Binary alloy on the bcc lattice, with V₁, V₂, V₃, W₁ and W₂

The infinite bcc lattice consists of the integer points (x, y, z) with all three coordinates even or all odd, with metric R² = x² + y² + z². Each site has an occupation n = 0 or 1, and H = Σ V nᵢnⱼ + Σ W nᵢnⱼnₖ, counting each pair once, with couplings labelled by symmetry class. A solute atom has n = 1, and a host atom n = 0. W₁ acts on every image of the triangle (0,0,0), (2,0,0), (1,1,1) (12 per site). W₂ acts on every image of the triangle (0,0,0), (2,2,0), (1,1,1) (12 per site).

class | R² | example | pairs per site
1 | 3 | (0,0,0) to (1,1,1) | 4
2 | 4 | (0,0,0) to (2,0,0) | 3
3 | 8 | (0,0,0) to (2,2,0) | 6

Bound the least energy per site E₀ at each concentration θ from 0 to 1, for (V₁, V₂, V₃, W₁, W₂) = (8, 4, −2, 3, −2), (8, 3, −4, 1, −1), (12, 7, −3, −3, −1) and (6, 3, −1, −1, 2).

With spatial averages θ = ⟨n⟩, P = ⟨nᵢnⱼ⟩ and T = ⟨nᵢnⱼnₖ⟩, the energy per site is E = 4V₁P₁ + 3V₂P₂ + 6V₃P₃ + 12W₁T₁ + 12W₂T₂. An inequality that holds in every state of a small cluster can be averaged over all the cluster's symmetry images. That makes it a linear constraint on these moments in any configuration, periodic or not. Below, a, b, c, … are the values on a cluster's sites, in order, and brackets give the classes of their pairs. Coexisting domains of two structures attain the chord between their points (θ, E). Kanamori's method proves a chord to be E₀ by writing E minus the chord as a sum of nonnegative terms.

For (8, 4, −2, 3, −2), E = 32P₁ + 12P₂ − 12P₃ + 36T₁ − 24T₂. A search of periodic cells suggests these structures, with moments (θ, P₁, P₂, P₃, T₁, T₂):
I: the pure host; (0, 0, 0, 0, 0, 0); E = 0
II: solute atoms only where x + y + z ≡ 0 mod 4 (4-site cell, D0₃ order); (1/4, 0, 0, 1/4, 0, 0); E = −3
III: solute atoms only where x + y + z ≡ 0, 1 mod 4 (4-site cell, B32 order); (1/2, 1/4, 0, 1/2, 0, 1/4); E = −4
IV: host atoms only where x + y + z ≡ 0 mod 4 (4-site cell, D0₃ order); (3/4, 1/2, 1/2, 3/4, 1/4, 1/2); E = 10
V: the pure solute; (1, 1, 1, 1, 1, 1); E = 44

On the pair a (0,0,0), b (2,2,0) [in class 3], L₁ = ⟨b(1−a)⟩ = θ − P₃ ≥ 0.
On the triangle a (0,0,0), b (2,2,0), c (1,1,1) [ac, bc in class 1; abc in T₂], ⟨ac(1−b) + bc(1−a)⟩ = 2P₁ − 2T₂, so L₂ = P₁ − T₂ ≥ 0.
Chord I–II is exact, as E + 12θ = 12L₁ + 24L₂ + 8P₁ + 12P₂ + 36T₁ ≥ 0.
On the tetrahedron a (0,0,0), b (2,0,0), c (1,−1,1), d (1,1,1) [ac, ad, bc, bd in class 1; ab, cd in 2], the integer N = a+b+c+d has ⟨N⟩ = 4θ and ⟨N²⟩ = 4θ + 8P₁ + 4P₂, so (N−1)(N−2) ≥ 0 gives L₃ = 1 − 4θ + 4P₁ + 2P₂ ≥ 0.
Chord II–III is exact, as E − (−4θ − 2) = 12L₁ + 24L₂ + 2L₃ + 8P₂ + 36T₁ ≥ 0.
On (0,0,0), (2,0,0), (1,1,1) [ac, bc in class 1; abc in T₁], L₄ = ⟨c(1−a)(1−b)⟩ = θ − 2P₁ + T₁ ≥ 0.
On (0,0,0), (2,0,0), (1,1,1) [ac, bc in 1; ab in 2; abc in T₁], L₅ = ⟨(1−a)(1−b)(1−c)⟩ = 1 − 3θ + 2P₁ + P₂ − T₁ ≥ 0.
On the tetrahedron a (0,0,0), b (2,0,0), c (1,−1,1), d (1,1,1), add these lines, whose means follow the arrows:
  a + b + c + d → 4θ
  −2(ac + ad + bc + bd) → −8P₁
  −2(ab + cd) → −4P₂
  3(abc + abd + acd + bcd) → 12T₁
Over 2⁴ states the least sum is 0, so L₆ = θ − 2P₁ − P₂ + 3T₁ ≥ 0.
Chord III–IV is exact, as E − (56θ − 32) = 12L₁ + 24L₂ + 8L₄ + 32L₅ + 20L₆ ≥ 0.
On (0,0,0), (1,1,1) [in class 1], L₇ = ⟨(1−a)(1−b)⟩ = 1 − 2θ + P₁ ≥ 0.
Chord IV–V is exact, as E − (136θ − 92) = 12L₁ + 24L₂ + 48L₄ + 12L₅ + 80L₇ ≥ 0.

The formation energies E − 44θ are −14 (II), −26 (III) and −23 (IV). A linear program at fixed θ also bounds E₀, starting from the range that the one-site moment leaves each term alone (Fréchet's inequalities). The table gives its bound at the θ of II, III and IV as larger clusters are admitted, and the worst gap there, relative to the 27/2 by which III beats a random arrangement with the same θ, which has E = 19/2.

θ | 1/4 | 1/2 | 3/4 | gap
each term alone (Fréchet) | −9 | −18 | 4 | 104%
plus L on ≤ 3 sites | −3 | −4 | 10 | 0
plus L on ≤ 4 sites | −3 | −4 | 10 | 0

For (8, 3, −4, 1, −1), E = 32P₁ + 9P₂ − 24P₃ + 12T₁ − 12T₂. The candidates are:
I: θ = 0, E = 0
II: θ = 1/4, E = −6
VI: solute atoms only where x ≡ 0 mod 2 (2-site cell, B2 order); (1/2, 0, 1/2, 1/2, 0, 0); E = −15/2
IV: θ = 3/4, E = −1/2
V: θ = 1, E = 17

Chord I–II is exact, as E + 24θ = 24L₁ + 12L₂ + 20P₁ + 9P₂ + 12T₁ ≥ 0.
Chord II–VI is exact, as E − (−6θ − 9/2) = 24L₁ + 12L₂ + (9/2)L₃ + 2P₁ + 12T₁ ≥ 0.
Chord VI–IV is exact, as E − (28θ − 43/2) = 24L₁ + 12L₂ + (39/2)L₅ + (21/2)L₆ + 2L₇ ≥ 0.
Chord IV–V is exact, as E − (70θ − 53) = 24L₁ + 12L₂ + 21L₄ + 9L₅ + 44L₇ ≥ 0.
The formation energies E − 17θ are −41/4 (II), −16 (VI) and −53/4 (IV). At θ = 1/2 the linear program's bound, with Fréchet's inequalities always kept, drops from −15/2 to −27/2 without L₂. No other single L matters there.

For (12, 7, −3, −3, −1), E = 48P₁ + 21P₂ − 18P₃ − 36T₁ − 12T₂. The candidates are:
I: θ = 0, E = 0
II: θ = 1/4, E = −9/2
V: θ = 1, E = 3

On the sites of L₄, ⟨ac(1−b) + bc(1−a)⟩ = 2P₁ − 2T₁, so L₈ = P₁ − T₁ ≥ 0.
Chord I–II is exact, as E + 18θ = 18L₁ + 12L₂ + 36L₈ + 21P₂ ≥ 0.
On (0,0,0), (2,0,0), (1,1,1) [ab in class 2; abc in T₁], L₉ = ⟨ab(1−c)⟩ = P₂ − T₁ ≥ 0.
On the sites of L₆, add:
  −4(a + b + c + d) → −16θ
  4(ac + ad + bc + bd) → 16P₁
  4(ab + cd) → 8P₂
  −3(abc + abd + acd + bcd) → −12T₁
Over 2⁴ states the least sum is −4, so L₁₀ = 1 − 4θ + 4P₁ + 2P₂ − 3T₁ ≥ 0.
Chord II–V is exact, as E − (10θ − 7) = 18L₁ + 12L₂ + 8L₈ + 7L₉ + 7L₁₀ ≥ 0.
At θ = 1/4 the linear program's bound drops from −9/2 to −15/2 without L₂ and −6 without L₈. No other single L matters there.

For (6, 3, −1, −1, 2), E = 24P₁ + 9P₂ − 6P₃ − 12T₁ + 24T₂. The candidates are:
I: θ = 0, E = 0
II: θ = 1/4, E = −3/2
VI: θ = 1/2, E = 3/2
VII: host atoms only where z ≡ 0 mod 3 (3-site cell, C11b order); (2/3, 1/3, 5/9, 4/9, 2/9, 1/9); E = 31/3
VIII: host atoms only where 2x + z ≡ 0 mod 5 (5-site cell, space group I4/m); (4/5, 3/5, 2/3, 3/5, 7/15, 2/5); E = 104/5
V: θ = 1, E = 39

Chord I–II is exact, as E + 6θ = 6L₁ + 12L₈ + 12P₁ + 9P₂ + 24T₂ ≥ 0.
Chord II–VI is exact, as E − (12θ − 9/2) = 6L₁ + (5/2)L₃ + 6L₈ + 2L₁₀ + 24T₂ ≥ 0.
On (0,0,0), (2,2,0), (1,1,1) [ac, bc in 1; ab in 3; abc in T₂], ⟨a(1−b)(1−c) + b(1−a)(1−c)⟩ = 2θ − 2P₁ − 2P₃ + 2T₂, so L₁₁ = θ − P₁ − P₃ + T₂ ≥ 0.
On the tetrahedron a (0,0,0), b (2,0,0), c (0,2,0), d (1,1,1) [ad in class 1; abd, acd in T₁; bcd in T₂], L₁₂ = ⟨ad(1−b)(1−c) + bcd(1−a)⟩ = P₁ − 2T₁ + T₂ ≥ 0.
On the rhombus a (1,−1,−1), b (0,0,0), c (2,0,0), d (1,1,1) [ab, ac, bd, cd in 1; bc in 2; abc, bcd in T₁; abd, acd in T₂], ⟨2abcd + b(1−a)(1−c)(1−d) + c(1−a)(1−b)(1−d)⟩ = 2θ − 4P₁ − 2P₂ + 4T₁ + 2T₂, so L₁₃ = θ − 2P₁ − P₂ + 2T₁ + T₂ ≥ 0.
Chord VI–VII is exact, as E − (53θ − 25) = 20L₅ + 5L₇ + 6L₁₁ + 7L₁₂ + 11L₁₃ ≥ 0.
On the tetrahedron a (0,0,0), b (2,0,0), c (0,2,0), d (0,0,2) [ab, ac, ad in 2; bc, bd, cd in 3], N = b+c+d−a has ⟨N⟩ = 2θ and ⟨N²⟩ = 4θ − 6P₂ + 6P₃, so (N−1)(N−2) ≥ 0 gives L₁₄ = 1 − θ − 3P₂ + 3P₃ ≥ 0.
On the centred tetrahedron a (0,0,0), b (2,2,0), c (1,1,1), d (2,0,2), e (0,2,2) [ac, bc, cd, ce in 1; ab, ad, ae, bd, be, de in 3], N = a+b+c+d+e has ⟨N⟩ = 5θ and ⟨N²⟩ = 5θ + 8P₁ + 12P₃, so (N−3)(N−4) ≥ 0 gives L₁₅ = 6 − 15θ + 4P₁ + 6P₃ ≥ 0.
Chord VII–VIII is exact, as E − ((157/2)θ − 42) = 12L₅ + 14L₇ + 24L₁₁ + L₁₄ + (5/2)L₁₅ ≥ 0.
On the sites of L₁, L₁₆ = ⟨(1−a)(1−b)⟩ = 1 − 2θ + P₃ ≥ 0.
Chord VIII–V is exact, as E − (91θ − 52) = 12L₅ + 24L₇ + 24L₁₁ + L₁₄ + 15L₁₆ ≥ 0.
The formation energies E − 39θ are −45/4 (II), −18 (VI), −47/3 (VII) and −52/5 (VIII).

The searches whose results were kept took 0.2 s, with candidate clusters and inequalities already listed.